Three protons and four neutrons in the 0f7/2 shell with pairing and a hexadecapole force: bounds on the lowest I = 3/2, T = 1/2 level

Three protons and four neutrons occupy one j = 7/2 orbit, a finite basis of 16 states, as in the simplest model of ⁴⁷V on a ⁴⁰Ca core. In MeV,
H = −1.5 n₀ − 0.37 n₁ + 0.33 n₂ + 0.44 n₃ − 0.11 n₄ − 0.45 n₅ + 0.33 n₆ − 0.07 n₇,
where n_J counts the pairs of angular momentum J = 0, …, 7 (isospin 1 for even J, 0 for odd). The pair energies are those of a hexadecapole–hexadecapole attraction, rounded, with a further 0.5 MeV of attraction for J = 0. Bound E, the lowest of the eleven levels with total spin I = 3/2 and isospin T = 1/2.

Bounds are rounded outwards (lower ones down, upper ones up), and the certificate's collected terms down. Gaps and percentages come from the printed numbers.

⟨H⟩ depends only on the mean n_J ≥ 0, so minimizing it under any conditions that every state obeys bounds E from below. There are 7·6/2 = 21 pairs, so E ≥ 21·(−1.5) = −31.5. Written as a sum over pairs, T² fixes Y = n₀ + n₂ + n₄ + n₆ at T(T + 1)/2 + 3·7·5/8 = 27/2. Likewise I² fixes X = 2 n₁ + 6 n₂ + 12 n₃ + 20 n₄ + 30 n₅ + 42 n₆ + 56 n₇ at I(I + 1) + 7·5·j(j + 1) = 15/4 + 2205/4 = 555. These sum rules give −14.90, at n₀ = 72/7, n₆ = 45/14 and n₇ = 15/2.

The square of the rank-k multipole operator (k = 2, …, 7) can't be negative. Recoupled into pairs, it is G_k = 7 + 2 Σ R_k(J) n_J ≥ 0, with R_k(J) = −8(−1)^J{7/2 7/2 J; 7/2 7/2 k} (a 6j symbol). The isovector one (k ≥ 1) is G′_k = 21 + 2 (Σ_(J even) − 3 Σ_(J odd)) R_k(J) n_J ≥ 0. The SO(5) quasi-spin Casimir gives n₀ = [(7 − v)(15 − v)/4 + t(t + 1) − 3/4]/8 at seniority v and reduced isospin t. State counting allows (v, t) = (3, 3/2), (3, 1/2), (5, 3/2), (5, 1/2) and (7, 1/2), with n₀ = 15/8, 3/2, 1, 5/8 and 0, so n₀ ≤ 15/8.

Of these 14 inequalities the minimum violates seven. Each step imposes the violated one that raises the bound most. Only the closest runners-up are named, and bounds come from the unrounded minima.
1. Imposing n₀ ≤ 15/8 gives E ≥ −6.05, at n₀ = 15/8, n₄ = 93/8, n₅ = 15/4 and n₇ = 15/4. In its place, G₇ (which was −14) would give −8.13, G₅ (which was −14) would give −8.81 and G′₁ (which was −32) would give −11.20.
2. G₅ = 7 − (6006 n₀ + 286 n₁ − 3146 n₂ + 78 n₃ + 2678 n₄ − 2178 n₅ + 742 n₆ − 98 n₇)/3003 is −4.27 there. Imposing G₅ ≥ 0 gives E ≥ −5.63, at n₀ = 15/8, n₄ ≈ 8.152, n₅ ≈ 6.689, n₆ ≈ 3.473 and n₇ ≈ 0.8111. In its place, G′₅ (which was −1.6) would give −5.88 and G′₁ (which was −7.7) would give −5.88.
3. G′₅ = 21 − (6006 n₀ − 858 n₁ − 3146 n₂ − 234 n₃ + 2678 n₄ + 6534 n₅ + 742 n₆ + 294 n₇)/3003 is −5.51 there. Imposing G′₅ ≥ 0 gives E ≥ −5.03, at n₀ = 15/8, n₂ ≈ 1.23, n₄ ≈ 8.49, n₅ ≈ 4.70, n₆ ≈ 1.91 and n₇ ≈ 2.80. In its place, G₂ (which was −3.3) would give −5.30.
4. G′₁ = 21 − (126 n₀ − 354 n₁ + 102 n₂ − 234 n₃ + 46 n₄ − 18 n₅ − 42 n₆ + 294 n₇)/63 is −1.4 there. Imposing G′₁ ≥ 0 gives E ≥ −5.00, at n₀ = 15/8, n₁ ≈ 0.09343, n₂ ≈ 1.163, n₄ ≈ 8.350, n₅ ≈ 4.717, n₆ ≈ 2.112 and n₇ ≈ 2.690.
Now all 14 hold. For a certificate, subtract the conditions with rounded multipliers, collect terms, and give all 21 pairs the lowest coefficient:
H ≥ H − 0.83 (15/8 − n₀) − 0.1517 G₅ − 0.1547 G′₅ − 0.01861 G′₁ − 0.504 (Y − 27/2) − 0.009839 (X − 555)
≥ 6.0069 − 0.5240 n₀ − 0.5241 n₁ − 0.5239 n₂ + 0.2446 n₃ − 0.5240 n₄ − 0.5240 n₅ − 0.5240 n₆ − 0.5240 n₇
≥ 6.0069 − 21·0.5241 ≥ −5.00.
Leaving out one group at a time, the linear program falls to −5.95 without seniority, to −5.55 without the odd-rank G_k and to −5.30 without the G′_k, and can spare the even-rank G_k.

Trial states in this sector bound E from above. One of greatest G₂, with n_J ≈ 1.18, 1.24, 3.91, 1.35, 3.86, 1.16, 4.55, 3.75, gives E ≤ −0.05. The best I = 3/2, T = 1/2 vector in 301 determinants (50 ms), with n_J ≈ 1.71, 0.86, 2.10, 0.65, 5.76, 3.19, 3.94, 2.80, gives E ≤ −2.86. The best vector's excess of 2.14 MeV over −5.00 comes from the certificate's terms (multiplier times value in the unrounded state), led by 0.1547·6.76 for G′₅ (49%), 0.7687·0.652 for n₃ (23%), 0.1517·1.97 for G₅ (14%), 0.01861·7.72 for G′₁ (7%) and 0.83·0.167 for (15/8 − n₀) (6%). The other 1% is rounding and smaller terms.

For O of the form a†a†a† (T1) or a†a†a (T2), the three-body terms of O†O + OO† ≥ 0 cancel, which leaves 37 matrix conditions on the n_J, of size ≤ 8. Step 4 violates 21, above all T2 at rank 5/2 and isospin 1/2. That one implies −44 n₀ + 140 n₁ + 58 n₂ + 147 n₃ − 23 n₄ − 7 n₅ + 5 n₆ − 7 n₇ ≥ 0, where step 4 has −235, and this cut alone gives −4.56. With all 37, a minimum (uncertified) has n_J ≈ 1.88, 1.18, 1.62, 0.07, 5.74, 3.91, 4.27, 2.33.
conditions | E ≥ | gap | time
sum rules | −14.90 | 327% | <1 ms
linear program | −5.00 | 58% | 2 ms
+ T1 | −4.10 | 34% | 30 ms
+ T2 | −3.84 | 27% | 70 ms
Gaps to the upper bound are shares of the 3.68 MeV of binding below 0.82, the mean energy of all T = 1/2 states. So −3.84 ≤ E ≤ −2.86 MeV, with the lower bound from the T2 row, whose own certificate isn't printed.

For 7 nucleons and I = 3/2, each isospin has its own value of Y, and so its own two lower bounds and upper bound:
T | levels | linear program | + T1, T2 | E ≤
1/2 | 11 | −5.00 | −3.84 | −2.86
3/2 | 9 | −3.65 | −2.51 | −1.58
5/2 | 2 | −0.90 | −0.22 | 1.38
This proves that T = 1/2 lies lowest, by at least 0.35 MeV.